Consistent marginals for the spin-1 XXZ chain with rhombic anisotropy and off-diagonal exchange

Each site n ∈ ℤ has a spin Sₙ of length 1 (ħ = 1), and

H = Σₙ [SˣₙSˣₙ₊₁ + SʸₙSʸₙ₊₁ + 0.25 SᶻₙSᶻₙ₊₁ − [(Sˣₙ)² − (Sʸₙ)²] + SᶻₙSˣₙ₊₁ + SˣₙSᶻₙ₊₁].

Bound the ground-state energy per site, e, by requiring a cluster's density matrix to look translation invariant.

Gaps and percentages come from the printed, rounded numbers, unless stated otherwise.

On S₁S₂S₃, sharing each term equally among its copies gives

K = (1/2) (Sˣ₁Sˣ₂ + Sʸ₁Sʸ₂ + Sˣ₂Sˣ₃ + Sʸ₂Sʸ₃ + Sᶻ₁Sˣ₂ + Sˣ₁Sᶻ₂ + Sᶻ₂Sˣ₃ + Sˣ₂Sᶻ₃) + (1/8) (Sᶻ₁Sᶻ₂ + Sᶻ₂Sᶻ₃) − (1/3) [(Sˣ₁)² − (Sʸ₁)² + (Sˣ₂)² − (Sʸ₂)² + (Sˣ₃)² − (Sʸ₃)²],

whose translates add up to H. The lowest of the 27 levels of K is −2.13795. So e ≥ −2.1380 (bounds are verified and rounded outwards). Averaged over translations, the true state has the same reduced density matrix (marginal) on S₁S₂ and S₂S₃, and minimizing ⟨K⟩ under that condition raises the bound to −2.1267. To see what matters, each row below requires one more operator to have the same mean on all its copies in the cluster. Each was picked for its gain and simplicity, from up to 13 tried at that step. Any last rows that gained almost nothing are left out.

operator | copies' means in the previous optimal density matrix | e ≥ | part of the full gain so far | lost if only this row is dropped (from unrounded values)
(Sˣₙ)² − (Sʸₙ)² | 0.56, 0.47, 0.56 | −2.1280 | 88% | 13%
(Sᶻₙ)² | 0.712, 0.701, 0.712 | −2.1278 | 90% | 1%
SᶻₙSˣₙ₊₁ | −0.395, −0.393 | −2.1278 | 90% | 1%
SˣₙSˣₙ₊₁ + SʸₙSʸₙ₊₁ | −0.763, −0.759 | −2.1277 | 91% | 1%

The multipliers of these conditions add terms that cancel between translates. Rounded, they give the certificate

K′ = 0.45 (Sˣ₁Sˣ₂ + Sʸ₁Sʸ₂) + 0.55 (Sˣ₂Sˣ₃ + Sʸ₂Sʸ₃) + 0.125 Sᶻ₁Sᶻ₂ + 0.125 Sᶻ₂Sᶻ₃ − 0.1 [(Sˣ₁)² − (Sʸ₁)²] − 0.7 [(Sˣ₂)² − (Sʸ₂)²] − 0.2 [(Sˣ₃)² − (Sʸ₃)²] + 0.5 (Sᶻ₁Sˣ₂ + Sˣ₁Sᶻ₂) + 0.5 (Sᶻ₂Sˣ₃ + Sˣ₂Sᶻ₃) − 0.1 (Sᶻ₁)² + 0.2 (Sᶻ₂)² − 0.1 (Sᶻ₃)² − 0.15 Sᶻ₁Sˣ₂ + 0.15 Sᶻ₂Sˣ₃.

The lowest of the 27 levels of K′ is −2.1282. So e ≥ −2.1282. The last row's −2.1277 uses the multipliers before rounding, and the full −2.1267 uses all the conditions, in separate certificates.

Matrix-product states of bond dimension χ give e ≤ −2.1152 (χ = 2) and −2.1158 (χ = 4 to 32). The best product state found has −2.11173, so the correlation energy is about 0.00407. The table's three lower bounds impose no condition, equal means for the terms of H, and equal marginals. The gap from the third to −2.1158 is given relative to the correlation energy.

cluster | states | no condition | terms of H | marginals | gap | time
S₁S₂ | 9 | −2.185 | −2.185 | −2.185 | 17× | 0.4 s
S₁S₂S₃ | 27 | −2.1380 | −2.1280 | −2.1267 | 268% | 0.02 s
S₁…S₄ | 81 | −2.129 | −2.1189 | −2.1183 | 61% | 0.1 s

Hence −2.1183 ≤ e ≤ −2.1158. The lower bound comes from the marginals on S₁…S₄, by a separate certificate that is not printed. On S₁…S₄, operators outside H close 19% of the gap left at −2.1189.

uncertified mean | optimum on 3 spins | on 4 | trial state
SˣₙSˣₙ₊₁ + SʸₙSʸₙ₊₁ | −0.751 | −0.753 | −0.755
SᶻₙSᶻₙ₊₁ | −0.262 | −0.258 | −0.257
(Sˣₙ)² − (Sʸₙ)² | 0.514 | 0.496 | 0.488
SᶻₙSˣₙ₊₁ + SˣₙSᶻₙ₊₁ | −0.796 | −0.805 | −0.809
(Sᶻₙ)² | 0.708 | 0.696 | 0.690
SᶻₙSˣₙ₊₁ | −0.398 | −0.402 | −0.404

The optimum has entropy under 0.01 bits on S₁S₂S₃ but 0.98 on S₁S₂, a drop that no translation-invariant state can have. On S₁…S₄ the drop is 0.98 bits.

With coefficient g on O = SᶻₙSˣₙ₊₁ + SˣₙSᶻₙ₊₁, equal marginals within S₁…S₄ and freshly optimized trial states with χ ≤ 16 give:

g | e ≥ | e ≤ | product state | gap | ⟨O⟩ at the optimum | in the trial state
0.25 | −1.6640 | −1.6548 | −1.6113 | 21% | −0.307 | −0.318
0.5 | −1.7721 | −1.7658 | −1.7385 | 23% | −0.544 | −0.555
1 | −2.1183 | −2.1158 | −2.11173 | 61% | −0.805 | −0.809
1.5 | −2.5533 | −2.5516 | −2.5499 | 100% | −0.922 | −0.921
2 | −3.0316 | −3.0284 | −3.0137 | 22% | −0.986 | −0.980